The electric field gradient at Cl1 in 1,4-dichlorobenzene from density matrices under an energy cap

1,4-Dichlorobenzene, C₆H₄Cl₂, has the SMILES Clc1ccc(Cl)cc1, whose order numbers its heavy atoms. It is held planar, with these (y, z) in Å and their images under y → −y and z → −z: Cl1 (0, −3.11), C2 (0, −1.39), C3 (−1.21, −0.70). Hydrogens lie on the outer bisectors, with C–H = 1.09 Å. Ĥ is the Coulomb Hamiltonian of 10 π electrons (64 more are frozen) in 8 orbitals: π₁² π₂² π₃² π₄² π₅² of Hartree–Fock (RHF) in cc-pVDZ, and the 3 virtual π combinations closest to the STO-3G space. Its rounded integrals define a finite-basis problem, not the continuum one. Energies are in mEh, with totals counted from E(RHF) = −1148.560 Eh. The Fock levels are π₁ −568 (17% each on C2 and C5), π₂ −518 (37% each on Cl1 and Cl6), π₃ −454 (36% each on Cl1 and Cl6), π₄ −364, π₅ −335 (23% each on C2 and C5), π₆ 204 (32% each on C2 and C5), π₇ 209 and π₈ 431. Percentages are uncertified weights of orbitals on atoms and, below, of vectors in excitations i → a of the RHF determinant (only the largest are listed).

ψ is the lowest of 320 ¹Ag states (in D₂h), and A is the electric field gradient at Cl1, Σq(3x² − r²)/r⁵ over all other charges q, about that nucleus, averaged over its D₂h images (in a.u.). Operators are projected on these states. Enclose ⟨A⟩ in ψ by semidefinite programs over the 334 elements of the one- and two-electron density matrices, given the electron number N, the spin S and an upper bound U on the energy. Bounds are rounded outwards. Widths are taken from the printed bounds; other table entries, intermediate steps and diagnostics use unrounded values.

The one-electron matrix of A has the rounded eigenvalues −2.67, −2.66, 0.004 (×4), 0.01 (×2), and the nuclei and frozen electrons add 8.59. Filling the unrounded ones from either end with 5 pairs gives A₋ = −2.1 ≤ A ≤ A₊ = 8.7. Shell by shell, RHF gives 8.587 (nuclei and frozen electrons) − 2×0.591 (π₁) − 2×1.847 (π₂) − 2×1.911 (π₃) + 2×0.004 (π₄) − 2×0.755 (π₅) ≈ −1.61. Every state has ⟨O†O⟩ ≥ 0 for O ~ aa (D), a†a† (Q) and a†a (G), and ⟨O†O + OO†⟩ ≥ 0 for aaa (T1) and a†aa (T2). For O ~ a†a that keep its spin and spatial symmetry, the eigenstate ψ also obeys 6 Brillouin equations ⟨[Ĥ, O]⟩ = 0 (B) and, being the lowest, stability, ⟨[O†, [Ĥ, O]]⟩ ≥ 0 (St). So ⟨A⟩ lies between the extremes of A over all density matrices that pass these tests and have ⟨Ĥ⟩ ≤ U; no gap is needed. With U = −67.83, from full CI, verified dual solutions give these intervals, whose widths are in units of 0.0150, the distance from RHF's −1.6126 to the uncertified true −1.6276:
conditions | largest block | seconds | energy ≥ | ⟨A⟩ | width
D and occupations ≤ 2 | 14 | 0.43 | −3486 | [−2.1, 8.7] | 720
DQ | 14 | 0.24 | −306 | [−2.1, 0.7] | 190
DQG | 20 | 0.45 | −79 | [−1.88, −1.28] | 40
DQG + B | 20 | 0.42 | −79 | [−1.67, −1.51] | 11
DQG + T1 + T2 | 144 | 9.8 | −68.18 | [−1.68, −1.57] | 7.3
DQG + T1 + T2 + B | 144 | 8.7 | −68.18 | [−1.638, −1.615] | 1.5

B removes 73% of the DQG width. It cannot raise the energy bound, since the relaxed set is closed under orbital rotations. T1 and T2 take the distance from that bound to U from 11.17 to 0.35, for which a square-root law predicts a width of 0.6×√(0.35/11.17) ≈ 0.11; it is 0.11. Keeping occupations between 0 and 2, DQG + B gives [−1.68, −1.49] without D, [−1.69, −1.26] without Q and [−1.9, 0.4] without G.

On states of this N and S, with the squares O†O sorted by O's spin, the DQG certificates read, with rounded multipliers, A + 1.88 ⪰ 0.00855(U − Ĥ) + squares, whose mean in ψ includes 41% from singlet G, 28% from triplet G and 15% from singlet Q; and −1.28 − A ⪰ 0.0178(U − Ĥ) + squares, whose mean in ψ includes 38% from singlet G, 33% from triplet G and 13% from singlet D. DQG's extreme one-electron density matrices (uncertified) differ most in:
element | of A | at the minimum | in ψ | at the maximum
π₃–π₆ | 0.55 | −0.168 | −0.005 | 0.155
π₁–π₆ | 0.31 | −0.083 | −0.004 | 0.072
π₂–π₈ | 0.3 | −0.074 | −0.002 | 0.062
π₅–π₈ | 0.19 | −0.050 | 0.0005 | 0.048
The minimum has |⟨[Ĥ, O]⟩| = 150 for the rotation of π₃ into π₆, and a violated doublet T2 condition, led by a†(π₇) a(π₈) a(π₄). The maximum has |⟨[Ĥ, O]⟩| = 160 for the rotation of π₃ into π₆, and a violated doublet T2 condition, led by a†(π₇) a(π₈) a(π₄).

Looser caps give these intervals, beside the extremes over genuine states under the same cap:
cap U | all ¹Ag states (uncertified) | DQG | DQG + B | DQG + B + St
none | – | [−2.1, 8.7] | [−2.0, 8.5] | [−2.0, 5.2]
0 (RHF) | [−2.0, −0.6] | [−2.1, −0.5] | [−1.72, −1.10] | [−1.71, −1.10]
−63.7 (CISD) | [−1.79, −1.43] | [−1.91, −1.21] | [−1.68, −1.48] | [−1.67, −1.48]
−67.83 (full CI) | [−1.636, −1.619] | [−1.88, −1.28] | [−1.67, −1.51] | [−1.67, −1.51]

Under the RHF and CISD caps, DQG + B gives a narrower interval than perfect knowledge of which density matrices belong to states would. With no cap, B and St leave 67% of DQG's interval, and B alone 97%. The RHF value, −1.6126, is first excluded by DQG + T1 + T2 + B, and that proves that correlation in this space lowers ⟨A⟩ by 0.002 to 0.026 a.u. ⟨A⟩ is negative, as DQG is the first to prove.